Building Bazley's bound for ¹A′, ³A′ and ³A″ in LiHeH⁴⁺ (isosceles triangle with apex angle 120°, R = 1.25 bohr)

Two electrons move in the continuum around fixed nuclei: He and H are each a distance R from Li, at an angle of 120°, where R = 1.25. In atomic units Ĥ = h₁ + h₂ + 1/r₁₂, with h = −∇²/2 − 2/r_He − 3/r_Li − 1/r_H. Energies omit the nuclear repulsion, 3/1.25 + 6/1.25 + 2/2.165 ≈ 8.124. The point group is Cs, with He at (0.95, 0, 0), Li at (−0.27, −0.24, 0) and H at (−1.09, 0.71, 0). In each of the sectors ¹A′ (totally symmetric), ³A′ and ³A″ (transforming like z), the levels are E₀ ≤ E₁ ≤ …, with each multiplet counted once. Which configurations carry the lower bound on E₀?

Bounds are rounded outwards (lower ones down, upper ones up). Gaps and percentages come from the printed numbers.

The states of h below −1.35 are counted by the eigenvalues above 1 of its Birman–Schwinger kernel. Expanding that in 1518 Sturmians, with a bound on the rest, shows that eigenvalue number 15 is at most 0.966, so there are only 14: 10×a′ + 4×a″. Gaussian orbitals |i⟩ approximate those, and 8×a′ + 3×a″ more, marked °, allow for correlation. Bounds on their residuals prove h ≥ Σ eᵢ|i⟩⟨i| − 1.35(1 − P), where P projects on all 25. These are the main ones used below, with their radius about the centre of charge, their mean inverse distance from each kind of centre (which shows where they sit) and their e:

orbital | √⟨r²⟩ | ⟨1/r_He⟩ | ⟨1/r_Li⟩ | ⟨1/r_H⟩ | e
1a′ | 0.660 | 0.88 | 2.92 | 0.79 | −6.958
2a′ | 1.13 | 2.10 | 1.03 | 0.53 | −4.549
3a′ | 1.37 | 0.61 | 0.99 | 1.28 | −3.356
1a″ | 1.36 | 0.73 | 0.94 | 0.62 | −3.005
4a′ | 1.7 | 0.62 | 0.92 | 0.68 | −2.735
5a′ | 1.8 | 0.80 | 0.73 | 0.61 | −2.201
6a′ | 1.9 | 0.69 | 0.65 | 0.65 | −2.076
2a″ | 2.0 | 0.64 | 0.60 | 0.54 | −1.927
7a′ | 2.4 | 0.68 | 0.55 | 0.39 | −1.883
3a″ | 2.2 | 0.49 | 0.55 | 0.49 | −1.739
4a″ | 2.9 | 0.42 | 0.49 | 0.39 | −1.540
10a′ | 3.3 | 0.35 | 0.48 | 0.40 | −1.417
11a′° | 1.6 | 1.75 | 1.26 | 0.59 | −1.032
16a′° | 2.0 | 1.27 | 0.93 | 0.58 | −0.622
7a″° | 2.0 | 0.68 | 1.30 | 0.58 | −0.439
18a′° | 2.0 | 0.62 | 2.34 | 0.71 | −0.165

Without repulsion a configuration has its bare energy, the sum of its e. A state with an electron outside P is only known to lie above −6.958 − 1.35 = −8.308, a ceiling on every bound from these orbitals. Bazley's projection restores part of the repulsion: by Cauchy–Schwarz, 1/r₁₂ is at least the operator that is (Q r₁₂ Q)⁻¹ on a set Q of configurations and 0 elsewhere, so that replacement lowers every level. A bound is set either by an eigenvalue of the matrix inside Q or by something left outside. Q starts from the lowest configuration. Each later step adds the lowest one outside if that holds the bound down, and otherwise the one that gains most at that step. The first few give a certificate: with their bare energies D on a diagonal and a rounded matrix M ≥ Q r₁₂ Q, completing squares in D + M⁻¹ − x leaves as many negative ones as there are eigenvalues below x. That is done with the exact M⁻¹ and shown rounded, without terms under 0.0005, and rounding M and x can leave it a little below the table's row for the same configurations. The conclusions use each table's last row, and not these short certificates.

¹A′ has 18·19/2 (a′⊗a′) + 7·8/2 (a″⊗a″) = 199 configurations. From above, 256 correlated Gaussians give −12.2591, which leaves 1.6569 to recover from bare (1a′)².

added to Q | its bare energy | bound set by | E₀ ≥ | recovered
(1a′)² | −6.958 − 6.958 = −13.916 | Q's matrix | −12.590 | 80.0%
1a′ 4a′ | −6.958 − 2.735 = −9.693 | Q's matrix | −12.564 | 81.6%
1a′ 2a′ | −6.958 − 4.549 = −11.507 | Q's matrix | −12.542 | 82.9%
1a′ 18a′° | −6.958 − 0.165 = −7.123 | Q's matrix | −12.520 | 84.3%
1a′ 10a′ | −6.958 − 1.417 = −8.375 | Q's matrix | −12.501 | 85.4%
1a′ 3a′ | −6.958 − 3.356 = −10.314 | Q's matrix | −12.485 | 86.4%
(2a′)² | −4.549 − 4.549 = −9.098 | Q's matrix | −12.479 | 86.7%
all 199 |  | Q's matrix | −12.381 | 92.6%

For the first three, with x = −12.545:

rows of M | rows of M⁻¹, to four decimals | diagonal of D + M⁻¹ − x
0.755  −0.163  −0.168 | 1.3955  0.1408  0.1826 | 0.0245
−0.163  1.524  0.071 | 0.1408  0.6721  −0.0196 | 3.5241
−0.168  0.071  1.229 | 0.1826  −0.0196  0.8398 | 1.8778

The quadratic form is about 3.524(v₂ + 0.040v₁ − 0.006v₃)² + 1.878(v₃ + 0.098v₁)² + 0.0010v₁². Outside Q nothing is below 1a′ 3a′ at −10.314, so E₀ ≥ −12.545, against the table's −12.542.

³A′ has 18·17/2 (a′⊗a′) + 7·6/2 (a″⊗a″) = 174 configurations. From above, 256 correlated Gaussians give −10.7188, which leaves 0.7882 to recover from bare 1a′ 2a′.

added to Q | its bare energy | bound set by | E₀ ≥ | recovered
1a′ 2a′ | −6.958 − 4.549 = −11.507 | Q's matrix | −10.797 | 90.1%
1a′ 7a′ | −6.958 − 1.883 = −8.841 | Q's matrix | −10.789 | 91.1%
1a′ 16a′° | −6.958 − 0.622 = −7.580 | Q's matrix | −10.781 | 92.1%
2a′ 4a′ | −4.549 − 2.735 = −7.284 | Q's matrix | −10.774 | 93.0%
2a′ 11a′° | −4.549 − 1.032 = −5.581 | Q's matrix | −10.771 | 93.4%
1a′ 6a′ | −6.958 − 2.076 = −9.034 | Q's matrix | −10.767 | 93.9%
2a′ 5a′ | −4.549 − 2.201 = −6.750 | Q's matrix | −10.765 | 94.1%
all 174 |  | Q's matrix | −10.733 | 98.2%

For the first three, with x = −10.782:

rows of M | rows of M⁻¹, to four decimals | diagonal of D + M⁻¹ − x
1.409  −0.222  −0.136 | 0.7302  0.0826  0.0774 | 0.0052
−0.222  2.427  −0.496 | 0.0826  0.4458  0.1282 | 2.3868
−0.136  −0.496  1.812 | 0.0774  0.1282  0.5928 | 3.7948

The quadratic form is about 3.795(v₃ + 0.020v₁ + 0.034v₂)² + 2.382(v₂ + 0.034v₁)² + 0.0009v₁². Outside Q nothing is below 1a′ 3a′ at −10.314, so E₀ ≥ −10.782, against the table's −10.781.

³A″ has 18·7 (a′⊗a″) = 126 configurations. From above, 256 correlated Gaussians give −9.1876, which leaves 0.7754 to recover from bare 1a′ 1a″.

added to Q | its bare energy | bound set by | E₀ ≥ | recovered
1a′ 1a″ | −6.958 − 3.005 = −9.963 | Q's matrix | −9.273 | 89.0%
1a′ 4a″ | −6.958 − 1.540 = −8.498 | Q's matrix | −9.258 | 90.9%
1a′ 7a″° | −6.958 − 0.439 = −7.397 | Q's matrix | −9.243 | 92.9%
1a″ 4a′ | −3.005 − 2.735 = −5.740 | Q's matrix | −9.239 | 93.4%
1a′ 3a″ | −6.958 − 1.739 = −8.697 | Q's matrix | −9.236 | 93.8%
2a′ 2a″ | −4.549 − 1.927 = −6.476 | Q's matrix | −9.234 | 94.0%
1a″ 5a′ | −3.005 − 2.201 = −5.206 | Q's matrix | −9.233 | 94.1%
all 126 |  | Q's matrix | −9.203 | 98.0%

For the first three, with x = −9.244:

rows of M | rows of M⁻¹, to four decimals | diagonal of D + M⁻¹ − x
1.449  −0.353  −0.188 | 0.7399  0.1309  0.1376 | 0.0209
−0.353  2.742  −0.710 | 0.1309  0.4325  0.1967 | 1.1785
−0.188  −0.710  1.686 | 0.1376  0.1967  0.6913 | 2.5383

The quadratic form is about 2.538(v₃ + 0.054v₁ + 0.078v₂)² + 1.163(v₂ + 0.103v₁)² + 0.0010v₁². Outside Q nothing is below 1a′ 2a″ at −8.885, so E₀ ≥ −9.244, against the table's −9.243.

Taking out of the full Q every configuration with an orbital of one symmetry lowers the bounds by:

orbitals | ¹A′ | ³A′ | ³A″
a′ | 1.535 (to bare (1a′)²) | 0.774 (to bare 1a′ 2a′) | 0.760 (to bare 1a′ 1a″)
a″ | 0.018 | 0.002 | 0.760 (to bare 1a′ 1a″)

The full bounds took 17 s. In the vector that attains each (uncertified), the slack comes from the projected repulsion and from replacing h by e. Those two parts reach from the unrounded bound up to that vector's own true energy, and so need not add up to the gap to the Gaussians' upper bound. That gap is also given relative to the ionization energy (the ion's ground energy, from a separate trial function, less this level's upper bound: −6.955 + 12.259 = 5.304 for ¹A′, −6.955 + 10.718 = 3.763 for ³A′, −6.955 + 9.187 = 2.232 for ³A″).

sector | leading weights | true − projected repulsion | ⟨h₁ + h₂⟩ − bare | gap
¹A′ | (1a′)² 0.971, 1a′ 2a′ 0.016, 1a′ 4a′ 0.0036 | 1.5639 − 1.4373 = 0.1266 | 0.0116 | 0.1219 (2.3%)
³A′ | 1a′ 2a′ 0.995, 1a′ 7a′ 0.0015, 1a′ 6a′ 0.00073 | 0.7664 − 0.7577 = 0.0087 | 0.0064 | 0.0142 (0.38%)
³A″ | 1a′ 1a″ 0.978, 1a′ 4a″ 0.013, 1a′ 7a″° 0.0026 | 0.7332 − 0.7225 = 0.0107 | 0.0083 | 0.0154 (0.69%)